The dipole moment μ_z of isobenzofuran from energy bounds alone

Isobenzofuran, C₈H₆O, has the SMILES c1ccc2cocc2c1, whose order numbers its heavy atoms. It is held planar, with these (y, z) in Å and their images under y → −y: C1 (0.72, −1.87), C3 (−1.44, −0.70), C4 (−0.73, 0.54), C5 (−1.10, 1.86), O6 (0, 2.65). Hydrogens lie on the outer bisectors, with C–H = 1.09 Å. Ĥ is the Coulomb Hamiltonian of 8 of its 10 valence π electrons (54 electrons in all are frozen) in 8 orbitals: π₂² π₃² π₄² π₅² of Hartree–Fock (RHF) in 6-31G, and the 4 virtual π combinations closest to the STO-3G space. Its rounded integrals define a finite-basis problem, not the continuum one. Energies are in mEh, with totals counted from E(RHF) = −381.095 Eh. The Fock levels are π₂ −495 (16% each on C1 and C2), π₃ −389 (19% each on C3 and C9), π₄ −358 (20% each on C1 and C2), π₅ −269 (24% each on C5 and C7), π₆ 149, π₇ 270 (23% each on C1 and C2), π₈ 301 (16% each on C3 and C9) and π₉ 463 (19% each on C4 and C8). Percentages are uncertified weights of orbitals on atoms and, below, of vectors in excitations i → a of the RHF determinant (only the largest are listed).

ψ is the lowest of 900 ¹A₁ states (in C₂v), and A is the dipole moment μ_z, Σqz over all charges q, about the centre of nuclear charge (in D). Operators are projected on these states. Enclose ⟨A⟩ in ψ from the concavity of the lowest energy of Ĥ + λA, using a sharp floor under the second level and these trial states, found anew at each λ in fixed orbitals: configuration interaction with at most a given number of unpaired electrons, the seniority. Bounds are rounded outwards. Widths are taken from the printed bounds; other table entries, intermediate steps and diagnostics use unrounded values.

As exceptions, the worked example's bounds on ⟨A⟩, its δ, each λ* and ratios quoted in the text come from the printed numbers. The Ritz bound U is rounded up, and Temple's L down.

Shell by shell, RHF gives −10.660 (frozen electrons) + 2×3.029 (π₂) + 2×0.419 (π₃) + 2×1.706 (π₄) − 2×0.489 (π₅) ≈ −1.33. A's spectrum lies between A₋ = −50.9 and A₊ = 49. With ψ as a trial state, the lowest ¹A₁ level of Ĥ + λ(A + 1.3) obeys E₀(λ) ≤ E₀(0) + λ(⟨A⟩ + 1.3). So ⟨A⟩ is enclosed by a Ritz bound U ≥ E₀(0) and Temple's L = E − σ²/(β − E) ≤ E₀(±λ), where E and σ are a trial state's mean energy and spread. β is the second level (at λ = 0, 36% π₄ → π₆) rounded down, and is proved by an untimed Cholesky factorization after lifting the lowest state. λ is in mEh per D.

Seniority 2 (310 functions) has U = −26.4. At λ = 20, L = −106.71 − 211.23²/(63 + 106.71) ≈ −369.7, so ⟨A⟩ ≥ −1.3 + (−369.7 + 26.4)/20 ≈ −19. At λ = −20, L = −101.23 − 207.52²/(79 + 101.23) ≈ −340.2, so ⟨A⟩ ≤ −1.3 + (−26.4 + 340.2)/20 ≈ 15.
λ | E | σ | β | L | ⟨A⟩
−50 | −425.9 | 267 | −356 | −1443.1 | ≤ 28
−20 | −101.2 | 208 | 79 | −340.2 | ≤ 15
−10 | −45.2 | 227 | 130 | −338.4 | ≤ 30
−5 | −30.8 | 234 | 141 | −350.1 | ≤ 64
0 | −26.4 | 237 | 144 | −356.6 | –
5 | −32.5 | 235 | 138 | −356.1 | ≥ −68
10 | −48.5 | 228 | 123 | −352.0 | ≥ −34
20 | −106.7 | 211 | 63 | −369.7 | ≥ −19
50 | −451.2 | 271 | −370 | −1355.0 | ≥ −28

Summed over excited states, the uncertified curvature −E₀″(0) is χ = 2×2.71²/372 (23% π₅² → π₆²) + 2×6.60²/398 (40% π₅ → π₇) + … ≈ 0.277. If the uncertainty δ = U − L(0) = 330.2 and χ stayed constant, ±λ would give a width of 2δ/λ + χλ, which is least, 27, at λ* = √(660.4/0.277) ≈ 49. Of the actual 34, rounding aside, about 61% comes from the errors of L, 21% from the error of U and the rest from curvature.

For each trial space, trying round λ in a range set by λ*, the excitation gap and A's spread, and with the width in units of 0.262, the distance from RHF's −1.329 to the uncertified true −1.591:
trial | dimension | ms each | δ | λ* | best λ tried | lower | upper | width
RHF | 1 | <0.1 | 490 | 59 | ±10 | A₋ | A₊ | 380
seniority 0 | 70 | 0.4 | 350 | 50 | ±10 | −48 | 43 | 350
seniority 2 | 310 | 5 | 330 | 49 | ±20 | −19 | 15 | 130
seniority 4 | 766 | 43 | 12 | 9.3 | ±10 | −4.6 | 1.2 | 22
seniority 6 | 886 | 64 | 8.7 | 7.9 | ±10 | −3.8 | 0.6 | 17

From seniority 2 to seniority 6, δ shrinks 38-fold and the width 7.7-fold. Every interval contains the RHF value, −1.33, so the direction of the correlation shift is not decided. The sign of ⟨A⟩ is left open. Of the uncertified shift, −0.262, changes of occupation (chiefly π₃ −0.064, π₄ −0.064, π₅ −0.115, π₆ +0.121 and π₇ +0.064) supply 0.040. The other −0.302 is off-diagonal, A_pq times the density matrix, with its largest terms from π₄–π₆ (2×4.69×(−0.0353) ≈ −0.33), π₅–π₇ (2×4.42×0.0169 ≈ 0.15) and π₂–π₄ (2×6.06×(−0.0117) ≈ −0.14).